Bounds on the spin states of ions of spin 1/2 and 3/2 joined by a ligand at 150°

The cluster has six orbitals and eight electrons, with model parameters in eV:
- ion A: orbital d₁ at ε = −1; U = 5
- ligand L: orbitals x and y at ε = −6; U = 3, J = 0.6
- ion B: orbitals d₁, d₂ and d₃ at ε = −7.8; U = 5, J = 0.8
Each atom has Σ εᵢnᵢ + U Σ nᵢ↑nᵢ↓, plus Kanamori's (U − 5J/2)nᵢnⱼ − 2J Sᵢ·Sⱼ + J(c†ᵢ↑c†ᵢ↓cⱼ↓cⱼ↑ + h.c.) for each pair of its orbitals. The hopping −t Σσ (c†ᵢσ cⱼσ + h.c.) has t = 0.58 for A(d₁)–L(x); t = −0.58 for B(d₁)–L(x); t = 0.16 for A(d₁)–L(y) and B(d₁)–L(y).

E(S) is this finite model's lowest energy with total spin S, measured from −28.6 eV, the rounded minimum without hopping. Which spin is lowest, and how much of the Hilbert space does a proof need?

Bounds are rounded outwards (lower ones down, upper ones up, after a tiny safety margin that can shift even round values). Unless stated otherwise, differences and percentages come from the printed numbers.

Write n(s) for an atom with n electrons and spin s. The atomic multiplets used below are
- A: 0(0) at 0; 1(1/2) at −1; 2(0) at 3
- L: 2(1) at −10.8; 2(0) at −9.6 and −8.4; 3(1/2) at −12; 4(0) at −12
- B: 2(1) at −13; 3(3/2) at −15.6; 3(1/2) at −13.2; 4(1) at −11.6; 4(0) at −10

Sort the states of spin S into classes by the multiplet on each atom. If a state's parts have lengths xₖ, then ⟨H⟩ ≥ Σ fₖxₖ² − 2Σ τₖₗxₖxₗ, where fₖ is class k's atomic energy and τₖₗ, for l < k, is the norm of the hopping between two classes. So this comparison matrix's lowest eigenvalue bounds E(S) from below. H also conserves the parity of the electron count in each of {A(d₁), L(x), L(y), B(d₁)}, B(d₂) and B(d₃), so each parity sector can have its own matrix, and E(S) is at least the least of their bounds. Numerically a lowest state lies in (even, odd, odd) for S = 1 and 2. There the matrix has 12 classes for S = 1 and four classes for S = 2.

class | A L B | f | τ to earlier rows, S = 1 | τ to earlier rows, S = 2 | x² at the bound, S = 1 | true weight
1 | 1(1/2) 4(0) 3(3/2) | 0 | – | – | 0.950 | 0.957
2 | 1(1/2) 4(0) 3(1/2) | 2.4 | – | no such state | 0.001 | <10⁻⁵
3 | 1(1/2) 3(1/2) 4(1) | 4 | 0.602 to 1, 0.602 to 2 | 0.602 to 1 | 0.025 | 0.021
4 | 2(0) 3(1/2) 3(3/2) | 4 | 0.602 to 1 | 0.602 to 1 | 0.022 | 0.021
5 | 0(0) 4(0) 4(1) | 5 | 0.851 to 3 | no such state | 0.0007 | 0.0003
6 | 1(1/2) 3(1/2) 4(0) | 5.6 | 0.602 to 2 | no such state | 0.00002 | <10⁻⁵
7 | 2(0) 3(1/2) 3(1/2) | 6.4 | 0.602 to 2 | no such state | 0.00006 | <10⁻⁵
8 | 2(0) 4(0) 2(1) | 6.6 | 0.695 to 4, 0.491 to 7 | no such state | 0.0002 | 0.0002
9 | 2(0) 2(1) 4(1) | 9.2 | 0.602 to 3, 0.347 to 4, 0.491 to 7 | 0.602 to 3, 0.602 to 4 | 0.0003 | 0.00003
10 | 2(0) 2(0) 4(1) | 10.4 | 0.602 to 3, 0.491 to 4, 0.347 to 7 | no such state | 0.0003 | 0.0002
11 | 2(0) 2(1) 4(0) | 10.8 | 0.602 to 6, 0.602 to 7 | no such state | <10⁻⁵ | <10⁻⁵
12 | 2(0) 2(0) 4(1) | 11.6 | 0.602 to 3, 0.491 to 4, 0.347 to 7 | no such state | 0.0002 | 0.0001

With their entries unrounded, the matrices' lowest eigenvalues are at least −0.1884 and −0.1767. Next, keep all states below a cut in f. Alone they give an upper bound. Keeping their coupling to the rest, whose own block is replaced by floors from its comparison matrix, gives a lower bound. For S = 1 the cuts keep 1, 6, 36, 60 and 96 of 105 states. The last row is a verified diagonalization, and the others took 0.2 s in all.

method | E(1) | E(2)
classes by charge alone | ≥ −0.2745 | ≥ −0.1773
classes by multiplet | ≥ −0.1924 | ≥ −0.1773
classes by multiplet and parity | ≥ −0.1884 | ≥ −0.1767
cut at 1 eV | [−0.189, 0.001] | [−0.177, 0.001]
cut at 3 eV | [−0.189, 0.001] | [−0.177, 0.001]
cut at 6 eV | [−0.1796, −0.1748] | [−0.1744, −0.1734]
cut at 10 eV | [−0.1795, −0.1762] | [−0.1744, −0.1743]
cut at 16 eV | [−0.1795, −0.1794] | [−0.1744, −0.1743]
all states | [−0.17950, −0.17949] | [−0.17431, −0.17430]

For S = 1 the multiplet bound in the sector shown misses the last row's upper end by 0.00891 eV, or 5.0% of |E(1)|, which measures the gain from hopping. Making the true state's couplings between classes all negative accounts for <0.1% of the unrounded slack; that part is interference around loops of classes. The ground state is a triplet, as the same diagonalization puts the spins not shown at or above 2.115 eV, and the quintet is 5.18 to 5.20 meV higher. Given its upper bound, the rows down to classes by charge alone already exclude the other spin shown.

With every hopping scaled, the bound by multiplet and parity and a numerical eigenvector give these brackets.

factor | E(1) | E(2) | width/|E(1)|
0.25 | [−0.01135, −0.01130] | [−0.01130, −0.01128] | 0.44%
0.5 | [−0.04571, −0.04515] | [−0.04497, −0.04480] | 1.2%
1.5 | [−0.444, −0.399] | [−0.387, −0.376] | 11%
2 | [−0.834, −0.702] | [−0.663, −0.635] | 19%